Casimir bounds for a Heisenberg magnet in a field on an infinite decorated chain of four sites per cell

Site i has spin sᵢ and spin vector Sᵢ (ħ = 1). H is the sum of h over all shifts of the site numbers by multiples of 4. Enclose the ground-state energy per cell, e₀, for
  (a) h = S₁·S₃ + S₂·S₃ + S₂·S₄ + S₂·S₆ + S₃·S₈ − 10(S₁ᶻ + S₂ᶻ + S₃ᶻ + S₄ᶻ), with spin 1/2 on site 1; 5/2 on sites 2, 3 and 4
  (b) h = 2S₁·S₃ + 3S₂·S₃ + 2S₂·S₄ + 3S₂·S₆ + S₃·S₈ − 12(S₁ᶻ + S₂ᶻ + S₃ᶻ + S₄ᶻ), with spin 1 on sites 1, 2 and 3; 1/2 on site 4

Bounds are rounded outwards (lower ones down, upper ones up). Percentages come from the rounded numbers as printed.

(a) Giving each term its own lowest eigenvalue, e₀ ≥ −467/4. Larger blocks can do better, and the addition of angular momenta solves some of them. Translates of a term count as the same term.

Two groups of sites whose spins add up to p and q have, at total spin S, a scalar product of at least [S(S+1) − p(p+1) − q(q+1)]/2. When a block's field μ equals one of its allowed values of S, S(S+1)/2 − μS is least there. Allowing single bonds to take shares of the field, write h as the sum of the left sides in
  7(−S₁ᶻ) ≥ −7/2
  −S₄ᶻ ≥ −5/2
  S₁·S₃ − 3(S₁ + S₃)ᶻ ≥ (12 − 3/4 − 35/4)/2 − 9 = −31/4
  S₆·S₂ − 2(S₂ + S₆)ᶻ ≥ (6 − 2·(35/4))/2 − 4 = −39/4
  S₂·S₃ − 2(S₂ + S₃)ᶻ ≥ −39/4
  S₂·S₄ − 4(S₂ + S₄)ᶻ ≥ (20 − 2·(35/4))/2 − 16 = −59/4
  S₃·S₈ − 5(S₃ + S₈)ᶻ ≥ (30 − 2·(35/4))/2 − 25 = −75/4
The shared terms add up: −7 − 1·3 = −10 for S₁ᶻ; −1 − 1·4 − 1·5 = −10 for S₄ᶻ; −1·3 − 1·2 − 1·5 = −10 for S₃ᶻ; −1·4 − 1·2 − 1·4 = −10 for S₂ᶻ. So e₀ ≥ −267/4 = −66.75.

Allowing stars (a site with some of its neighbours), write h as the sum of the left sides in
  (11/2)(−S₁ᶻ) ≥ −11/4
  (3/4)[S₆·S₂ − 2(S₂ + S₆)ᶻ] ≥ (3/4)[(6 − 2·(35/4))/2 − 4] = −117/16
  (1/4)[S₆·S₂ − 3(S₂ + S₆)ᶻ] ≥ (1/4)[(12 − 2·(35/4))/2 − 9] = −47/16
  S₂·(S₃ + S₄) − (11/2)(S₂ + S₃ + S₄)ᶻ ≥ (143/4 − 35/4 − 30)/2 − 121/4 = −127/4
  S₃·(S₁ + S₈) − (9/2)(S₁ + S₃ + S₈)ᶻ ≥ (99/4 − 35/4 − 12)/2 − 81/4 = −73/4
Here −11/2 − 1·(9/2) = −10 for S₁ᶻ; 3/4 + 1/4 = 1 for S₂·S₆; −(3/4)·4 − (1/4)·6 − 1·(11/2) = −10 for S₂ᶻ; −1·(11/2) − 1·(9/2) = −10 for S₃ᶻ, S₄ᶻ. So e₀ ≥ −63. Allowing bipartite blocks (two groups with every bond between them) gains nothing.

For an upper bound, take the state, repeated every eight sites, with
  S₇ + S₁₀ (spin 5) and S₆ coupled to spin 11/2 up, with scalar product −3/2 and ⟨S₆ᶻ⟩ = 29/26, ⟨S₇ᶻ⟩ = ⟨S₁₀ᶻ⟩ = 57/26
  S₁ᶻ = S₅ᶻ = 1/2, S₁₂ᶻ = S₃ᶻ = S₈ᶻ = 5/2
In a group of sites at its largest spin p, Sᵢ acts as sᵢ/p times the group's spin, and an inner bond gives sᵢsⱼ. The moments follow from a rule: if spins p and q are coupled to total spin S with Sᶻ = S, the first has the mean z component [S(S+1) + p(p+1) − q(q+1)]/(2S + 2). A bond between separate factors of the state gives ⟨Sᵢᶻ⟩⟨Sⱼᶻ⟩. Two cells give e₀ ≤ [(1/2)·(5/2) + (57/26)·(5/2) + (57/26)·(5/2) + (57/26)·(29/26) + 25/4 + (1/2)·(57/26) − 3/4 + (29/26)·(5/2) − 3/4 + (57/26)·(5/2) − 10·14]/2 ≤ −55.6139.

Hence −63 ≤ e₀ ≤ −55.6139, a gap of 13% of the trial energy's depth below the spectrum's mean (at 0).

(b) Term by term, e₀ ≥ −61.

If the spins of two groups of sites add up to p ≥ q, the scalar product of their spin vectors is at least −q(p + 1). Allowing single bonds to take shares of the field, write h as the sum of the left sides in
  (1/4)(−S₁·S₃) ≥ −1/4
  (15/2)(−S₁ᶻ) ≥ −15/2
  (15/2)(−S₄ᶻ) ≥ −15/4
  (9/4)[S₁·S₃ − 2(S₁ + S₃)ᶻ] ≥ (9/4)[(6 − 2·2)/2 − 4] = −27/4
  (3/2)S₆·S₂ ≥ −(3/2)·1·2 = −3
  (3/2)[S₆·S₂ − (S₂ + S₆)ᶻ] ≥ (3/2)[(2 − 2·2)/2 − 1] = −3
  3[S₂·S₃ − 2(S₂ + S₃)ᶻ] ≥ 3[(6 − 2·2)/2 − 4] = −9
  2[S₂·S₄ − (3/2)(S₂ + S₄)ᶻ] ≥ 2[(15/4 − 2 − 3/4)/2 − 9/4] = −7/2
  S₃·S₈ − (3/2)(S₃ + S₈)ᶻ ≥ (15/4 − 2 − 3/4)/2 − 9/4 = −7/4
Here −1/4 + 9/4 = 2 for S₁·S₃; −15/2 − (9/4)·2 = −12 for S₁ᶻ; −15/2 − 2·(3/2) − 1·(3/2) = −12 for S₄ᶻ; −(9/4)·2 − 3·2 − 1·(3/2) = −12 for S₃ᶻ; 3/2 + 3/2 = 3 for S₂·S₆; −(3/2)·2 − 3·2 − 2·(3/2) = −12 for S₂ᶻ. So e₀ ≥ −77/2 = −38.5.

Allowing stars, write h as the sum of the left sides in
  −S₃·S₈ ≥ −1/2
  7(−S₁ᶻ) ≥ −7
  2(−S₄ᶻ) ≥ −1
  (3/2)[S₆·S₂ − (S₂ + S₆)ᶻ] ≥ −3
  S₆·(S₂ + S₇) − 2(S₂ + S₆ + S₇)ᶻ ≥ (6 − 2 − 6)/2 − 4 = −5
  (1/4)S₆·(S₂ + S₁₀) ≥ −(1/4)·1·3 = −3/4
  2[S₂·(S₃ + S₄) − (5/2)(S₂ + S₃ + S₄)ᶻ] ≥ 2[(35/4 − 2 − 15/4)/2 − 25/4] = −19/2
  2[S₃·(S₁ + S₈) − (5/2)(S₁ + S₃ + S₈)ᶻ] ≥ −19/2
Here −1 + 2 = 1 for S₃·S₈; −7 − 2·(5/2) = −12 for S₁ᶻ; −2 − 2·(5/2) − 2·(5/2) = −12 for S₄ᶻ; 3/2 + 1 + (1/4)·2 = 3 for S₂·S₆; −(3/2)·2 − 1·4 − 2·(5/2) = −12 for S₂ᶻ; 1 + 2 = 3 for S₂·S₃; −1·2 − 2·(5/2) − 2·(5/2) = −12 for S₃ᶻ. So e₀ ≥ −145/4 = −36.25. Allowing bipartite blocks gains nothing.

For an upper bound, take the state, repeated every eight sites, with
  S₁₀ and S₆ + S₁₁ (spin 2) coupled to spin 2 up, with scalar product −1 and ⟨S₆ᶻ⟩ = ⟨S₁₁ᶻ⟩ = 5/6, ⟨S₁₀ᶻ⟩ = 1/3
  S₁ᶻ = S₅ᶻ = S₇ᶻ = 1, S₁₂ᶻ = S₈ᶻ = 1/2
Two cells give e₀ ≤ [2·(5/6) + 3·(−1/2) + 2·(1/3)·(1/2) + 3·(1/3)·(5/6) + (5/6)·(1/2) + 2 + 3·(5/6) + 2·(5/6)·(1/2) + 3·(−1/2) + 1/2 − 12·6]/2 = −791/24 ≤ −32.9583.

Hence −36.25 ≤ e₀ ≤ −32.9583, a gap of 10% of the trial energy's depth below the spectrum's mean (at 0).